Order of two Bloch levels at Z in an orthorhombic lattice with space group Pbam

A particle in the infinite continuum has H = −∇² + V, with

V = −0.5 C₁ − 0.4 C₂ − 0.4 C₃ − 0.2 C₄
C₁ = cos z
C₂ = cos x cos y
C₃ = cos x cos y cos z
C₄ = sin 2x sin y

The coordinates are the phases bᵢ·r of the cell's reciprocal basis, so ∇² = ∂x² + 1.5∂y² + 0.5∂z², with energies in units of ħ²b₁²/2m. Reciprocal vectors G = (h, j, l) have integer entries, and |G|² = h² + 1.5j² + 0.5l².

At Bloch vector k = (0, 0, 1/2), sector A is even under (x, y, z) → (−x + π, y + π, z) and (−x, −y, z), and odd under (x, y, −z). Sector B is even under (−x + π, y + π, z), (−x, −y, z) and (−x + π, y + π, −z). Bound their lowest levels, E_A and E_B, and Δ = E_B − E_A.

Bounds are rounded outwards (lower ones down, upper ones up). Percentages, and bounds on Δ for this V, come from the printed numbers.

Term by term V ≥ −(0.5×1 + 0.4×1 + 0.4×1 + 0.2×1) = −1.5, and subdividing the cell proves V ≥ v = −1.31.

Sector A has symmetrized waves of kinetic energy 0.125, 1.125, 2.625, …, of which eight are needed.

function | kinetic energy t | mean square
f₁ = sin(z/2) | 0.125 | 1/2
f₂ = sin(3z/2) | 1.125 | 1/2
f₃ = cos x cos y sin(z/2) | 2.625 | 1/8
f₄ = sin(5z/2) | 3.125 | 1/2
f₅ = cos x cos y sin(3z/2) | 3.625 | 1/8
f₆ = sin 2x sin y sin(z/2) | 5.625 | 1/8
f₇ = cos x cos y sin(5z/2) | 5.625 | 1/8
f₈ = sin 2x sin y sin(3z/2) | 6.625 | 1/8

C₁f₁ = −(1/2) f₁ + (1/2) f₂
C₂f₁ = f₃
C₃f₁ = −(1/2) f₃ + (1/2) f₅
C₄f₁ = f₆
Vf₁ = 0.25 f₁ − 0.25 f₂ − 0.2 f₃ − 0.2 f₅ − 0.2 f₆
C₁f₂ = (1/2) f₁ + (1/2) f₄
C₂f₂ = f₅
C₃f₂ = (1/2) f₃ + (1/2) f₇
C₄f₂ = f₈
Vf₂ = −0.25 f₁ − 0.2 f₃ − 0.25 f₄ − 0.4 f₅ − 0.2 f₇ − 0.2 f₈

So f₁ has energy θ = 0.125 + 0.25 = 0.375, and squared couplings (after normalization) w₂ = 0.25² = 0.0625, w₃ = 0.2²/4 = 0.01, w₅ = 0.2²/4 = 0.01 and w₆ = 0.2²/4 = 0.01. Orthogonal to f₁ and f₂, H ≥ t + v ≥ 2.625 − 1.31 = 1.315. So E = 0.265 is a lower bound if the Schur complement of H − E on f₁ and f₂ is nonnegative. Each other function lowers that by at most the product of its couplings over t + v − E, which leaves 1/2 × [[a, b], [b, c]], with
a = 0.11 − 0.01/1.05 − 0.01/2.05 − 0.01/4.05 ≥ 0.0931
c = 0.86 − 0.01/1.05 − 0.0625/1.55 − 0.04/2.05 − 0.01/4.05 − 0.01/5.05 ≥ 0.7861
|b| = |−0.25 − 0.01/1.05 − 0.02/2.05| ≤ 0.2693
As a > 0 and ac ≥ b², E_A ≥ 0.265. From above, f₁ + u f₂ has energy (0.375 − 0.5 u + 1.125 u²)/(1 + u²), and u = 0.3 gives E_A ≤ 0.300.

Sector B starts at t = 0.125, 1.125, 2.625, …, of which eight are needed.

function | t | mean square
g₁ = cos(z/2) | 0.125 | 1/2
g₂ = cos(3z/2) | 1.125 | 1/2
g₃ = cos x cos y cos(z/2) | 2.625 | 1/8
g₄ = cos(5z/2) | 3.125 | 1/2
g₅ = cos x cos y cos(3z/2) | 3.625 | 1/8
g₆ = sin 2x sin y cos(z/2) | 5.625 | 1/8
g₇ = cos x cos y cos(5z/2) | 5.625 | 1/8
g₈ = sin 2x sin y cos(3z/2) | 6.625 | 1/8

C₁g₁ = (1/2) g₁ + (1/2) g₂
C₂g₁ = g₃
C₃g₁ = (1/2) g₃ + (1/2) g₅
C₄g₁ = g₆
Vg₁ = −0.25 g₁ − 0.25 g₂ − 0.6 g₃ − 0.2 g₅ − 0.2 g₆
C₁g₂ = (1/2) g₁ + (1/2) g₄
C₂g₂ = g₅
C₃g₂ = (1/2) g₃ + (1/2) g₇
C₄g₂ = g₈
Vg₂ = −0.25 g₁ − 0.2 g₃ − 0.25 g₄ − 0.4 g₅ − 0.2 g₇ − 0.2 g₈

Here θ = 0.125 − 0.25 = −0.125, and w₂ = 0.25² = 0.0625, w₃ = 0.6²/4 = 0.09, w₅ = 0.2²/4 = 0.01 and w₆ = 0.2²/4 = 0.01. Keeping g₁ and g₂, with E = −0.248 below 2.625 − 1.31:
a = 0.123 − 0.09/1.563 − 0.01/2.563 − 0.01/4.563 ≥ 0.0593
c = 1.373 − 0.01/1.563 − 0.0625/2.063 − 0.04/2.563 − 0.01/4.563 − 0.01/5.563 ≥ 1.3167
|b| = |−0.25 − 0.03/1.563 − 0.02/2.563| ≤ 0.277
As a > 0 and ac ≥ b², E_B ≥ −0.248. From above, g₁ + u g₂ has energy (−0.125 − 0.5 u + 1.125 u²)/(1 + u²), and u = 0.19 gives E_B ≤ −0.173.

So far −0.548 ≤ Δ ≤ −0.438, which already puts B lower. Now let P project on a sector's n functions of least kinetic energy, listed above or not. Ritz's upper bound ignores the rest. Schur's lower bound keeps the couplings to them, but lowers V to −1.31 among them. Aronszajn's lowers W = V + 1.31 ≥ 0 to WP(PWP)⁻¹PW, and also bounds the second level, which Temple's inequality needs.

sector | n | Ritz (upper) | Schur | Aronszajn | Temple | (upper − best lower)/splitting | time
A | 1 | 0.38 | −0.29 | −0.25 | −0.76 | 126% | 13 ms
A | 3 | 0.294 | 0.272 | 0.273 | 0.239 | 4.2% | 9 ms
A | 7 | 0.2826 | 0.2793 | 0.2794 | 0.2676 | 0.64% | 9 ms
A | 16 | 0.280189 | 0.280162 | 0.280163 | 0.279922 | 0.0052% | 14 ms
A | 36 | 0.2801672 | 0.2801657 | 0.2801657 | 0.2801428 | 0.00030% | 17 ms
B | 1 | −0.12 | −0.44 | −0.40 | −1.01 | 56% | 4 ms
B | 3 | −0.211 | −0.227 | −0.226 | −0.244 | 3.0% | 4 ms
B | 7 | −0.2195 | −0.2223 | −0.2223 | −0.2292 | 0.56% | 4 ms
B | 16 | −0.221698 | −0.221774 | −0.221773 | −0.222234 | 0.015% | 5 ms
B | 36 | −0.2217657 | −0.2217670 | −0.2217670 | −0.2217794 | 0.00026% | 7 ms

Hence −0.5019342 ≤ Δ ≤ −0.5019314, and B is lower. Among all the levels at this k (uncertified), E_A is band 2 and E_B is band 1.

First-order perturbation theory gives Δ = −0.5. Second order gives 0.375 − 0.0625/1 − 0.01/2.5 − 0.01/3.5 − 0.01/5.5 ≈ 0.3038 for A, which is provably too high, by about 4.7% of |Δ|. For B it gives −0.125 − 0.0625/1 − 0.09/2.5 − 0.01/3.5 − 0.01/5.5 ≈ −0.2282, which is provably too low, by about 1.3% of |Δ|.

By Hellmann–Feynman, ⟨C⟩ is a level's slope in that term's amplitude. The means in the converged states are uncertified, and the last column is proved.

term | mean in f₁ | in state A | in g₁ | in state B | Δ without the term
C₁ | −1/2 | −0.14 | 1/2 | 0.68 | [−0.0320, −0.0319]
C₂ | 0 | 0.07 | 0 | 0.13 | [−0.476, −0.475]
C₃ | 0 | 0.01 | 0 | 0.10 | [−0.472, −0.471]
C₄ | 0 | 0.02 | 0 | 0.02 | [−0.502, −0.501]